An organic radical with 21 nuclei, in a field

An electron spin 1/2 has H = 80 Sᶻ + Σ A S·I (model values, MHz) with 4 × ¹³C (I = 1/2, A = 40), 2 × ¹H (I = 1/2, A = 10), 3 × ¹H (I = 1/2, A = 8), 4 × ¹H (I = 1/2, A = 3), 4 × ¹H (I = 1/2, A = 1) and 4 × ¹⁹F (I = 1/2, A = −20). Bound the lowest energy E at M = Sᶻ + Σ Iᶻ = −7, 0 and 3.

Bounds are rounded outwards (lower ones down, upper ones up), and the pieces' minima and the coefficients in Hψ/ψ are rounded down. Gains and percentages come from the printed bounds.

A star of bonds has no sign problem, so by Perron–Frobenius each group's total spin K is maximal in the lowest state, K = (2, 1, 3/2, 2, 2, 2). Give each a piece A S·K + βSᶻ − μm, with m = Sᶻ + Kᶻ. These sum to H − μM if Σβ = 80 + 5μ, and then E ≥ μM + the sum of their minima. Their lower Breit–Rabi levels are −A/4 − μm − ½√(A²(K+½)² + 2Aβm + β²), or AK/2 ± β/2 − μm in the stretched states m = ±(K+½). With μ = 0, β = (50, 14, 11, 4, 1, 0) gives E ≥ −78.008 − 14.343 − 13.758 − 5.953 − 1.851 − 20.000 = −133.913 at every M.

Barta's bound is E ≥ min Hψ/ψ for any ψ > 0, with the off-diagonal elements made negative. View a group as 2K qubits with n up, and take ψ = Π zⁿ. To the diagonal energy, flip-flops add −Σ|A|z(2K − n)/2 with the electron up, and −Σ|A|n/(2z) with it down.

M = −7. The basis state Sᶻ = −1/2, Kᶻ = (2, −1, −3/2, −2, −2, −2) gives E ≤ −(80 + 40×2 − 10×1 − 8×3/2 − 3×2 − 1×2 + 20×2)/2 = −85. With μ = −9 the minima are:
  A = 40, β = 50.1, at m = −1/2: −10 − 4.5 − ½√(100² − 2004 + 50.1²) ≥ −65.750
  A = 10, β = 9.3, at m = −1/2: −2.5 − 4.5 − ½√(15² − 93 + 9.3²) ≥ −14.391
  A = 8, β = 12.3, at m = −1: −2 − 9 − ½√(16² − 196.8 + 12.3²) ≥ −18.255
  A = 3, β = −1.8, at m = −5/2 (stretched): 3 + 0.9 − 22.5 ≥ −18.600
  A = 1, β = −6.9, at m = −3/2: −0.25 − 13.5 − ½√(2.5² + 20.7 + 6.9²) ≥ −18.068
  A = −20, β = −28, at m = −3/2: 5 − 13.5 − ½√(50² − 1680 + 28²) ≥ −28.525
So E ≥ −65.750 − 14.391 − 18.255 − 18.600 − 18.068 − 28.525 + 63 = −100.589. With z = (1.4, 0.17, 0.13, 0.046, 0.015, 0.23), Hψ/ψ is at least:
  electron up, Σn = 3: −119.766 + 48n₁ + 5.85n₂ + 4.52n₃ + 1.569n₄ + 0.507n₅ − 7.7n₆, least at (0, 0, 0, 0, 0, 3): −142.866
  electron down, Σn = 4: −5 − 34.286n₁ − 34.412n₂ − 34.77n₃ − 34.109n₄ − 33.834n₅ − 33.479n₆, least at (0, 1, 3, 0, 0, 0): −143.722
So E ≥ −143.722 by Barta. Diagonalizing 174 states certifies [−97.347, −97.346], with ⟨Kᶻ⟩ ≈ (1.63, −0.92, −1.43, −1.99, −2.00, −1.89).

M = 0. The basis state Sᶻ = −1/2, Kᶻ = (2, 1, 3/2, 0, −2, −2) gives E ≤ −(80 + 40×2 + 10×1 + 8×3/2 − 1×2 + 20×2)/2 = −110. With μ = −1.6 the minima are:
  A = 40, β = 43, at m = 3/2: −10 + 2.4 − ½√(100² + 5160 + 43²) ≥ −72.810
  A = 10, β = 13.3, at m = 1/2: −2.5 + 0.8 − ½√(15² + 133 + 13.3²) ≥ −13.264
  A = 8, β = 9.8, at m = 1: −2 + 1.6 − ½√(16² + 156.8 + 9.8²) ≥ −11.679
  A = 3, β = 11.7, at m = −3/2: −0.75 − 2.4 − ½√(7.5² − 105.3 + 11.7²) ≥ −7.837
  A = 1, β = 1.3, at m = −3/2: −0.25 − 2.4 − ½√(2.5² − 3.9 + 1.3²) ≥ −3.655
  A = −20, β = −7.1, at m = −5/2 (stretched): −20 + 3.55 − 4 ≥ −20.450
So E ≥ −72.810 − 13.264 − 11.679 − 7.837 − 3.655 − 20.450 = −129.695. With z = (1.45, 1.45, 1.45, 1.45, 1, 1), Hψ/ψ is at least:
  electron up, Σn = 10: −193.6 + 49n₁ + 12.25n₂ + 9.8n₃ + 3.675n₄ + n₅, least at (0, 0, 0, 2, 4, 4): −182.25
  electron down, Σn = 11: −5 − 33.794n₁ − 8.449n₂ − 6.759n₃ − 2.535n₄ − n₅, least at (4, 2, 3, 2, 0, 0): −182.421
So E ≥ −182.421 by Barta. Diagonalizing 1822 states certifies [−119.092, −119.091], with ⟨Kᶻ⟩ ≈ (1.91, 0.98, 1.47, 0.03, −2.00, −1.94).

M = 3. The basis state Sᶻ = −1/2, Kᶻ = (2, 1, 3/2, 2, −1, −2) gives E ≤ −(80 + 40×2 + 10×1 + 8×3/2 + 3×2 − 1×1 + 20×2)/2 = −113.5. With μ = −0.5 the minima are:
  A = 40, β = 47.8, at m = 3/2: −10 + 0.75 − ½√(100² + 5736 + 47.8²) ≥ −76.371
  A = 10, β = 14.1, at m = 1/2: −2.5 + 0.25 − ½√(15² + 141 + 14.1²) ≥ −14.133
  A = 8, β = 10.6, at m = 1: −2 + 0.5 − ½√(16² + 169.6 + 10.6²) ≥ −13.097
  A = 3, β = 3.6, at m = 3/2: −0.75 + 0.75 − ½√(7.5² + 32.4 + 3.6²) ≥ −5.041
  A = 1, β = 3.8, at m = −1/2: −0.25 − 0.25 − ½√(2.5² − 3.8 + 3.8²) ≥ −2.555
  A = −20, β = −2.4, at m = −5/2 (stretched): −20 + 1.2 − 1.25 ≥ −20.050
So E ≥ −76.371 − 14.133 − 13.097 − 5.041 − 2.555 − 20.050 − 1.5 = −132.747. With z = (1.5, 1.5, 2, 7, 23, 1), Hψ/ψ is at least:
  electron up, Σn = 13: −282 + 50n₁ + 12.5n₂ + 12n₃ + 12n₄ + 12n₅, least at (0, 0, 3, 4, 2, 4): −174
  electron down, Σn = 14: −5 − 33.334n₁ − 8.334n₂ − 6n₃ − 1.715n₄ − 0.522n₅, least at (4, 2, 3, 4, 1, 0): −180.386
So E ≥ −180.386 by Barta. Diagonalizing 1222 states certifies [−122.1579, −122.1578], with ⟨Kᶻ⟩ ≈ (1.92, 0.99, 1.49, 2.00, −1.00, −1.95).

Each bound's distance from the upper end of E's enclosure, relative to that end's gain below the basis state. The last two bounds optimize a log ψ that is quadratic in the n's:
M | gain | pieces | Barta | quadratic, lower | quadratic, upper
−7 | 12.346 | 26% | 376% | −98.22 (7.1%) | −97.317 (0.23%)
0 | 9.091 | 117% | 697% | −121.27 (24%) | −119.068 (0.25%)
3 | 8.6578 | 122% | 673% | −123.81 (19%) | −122.1503 (0.087%)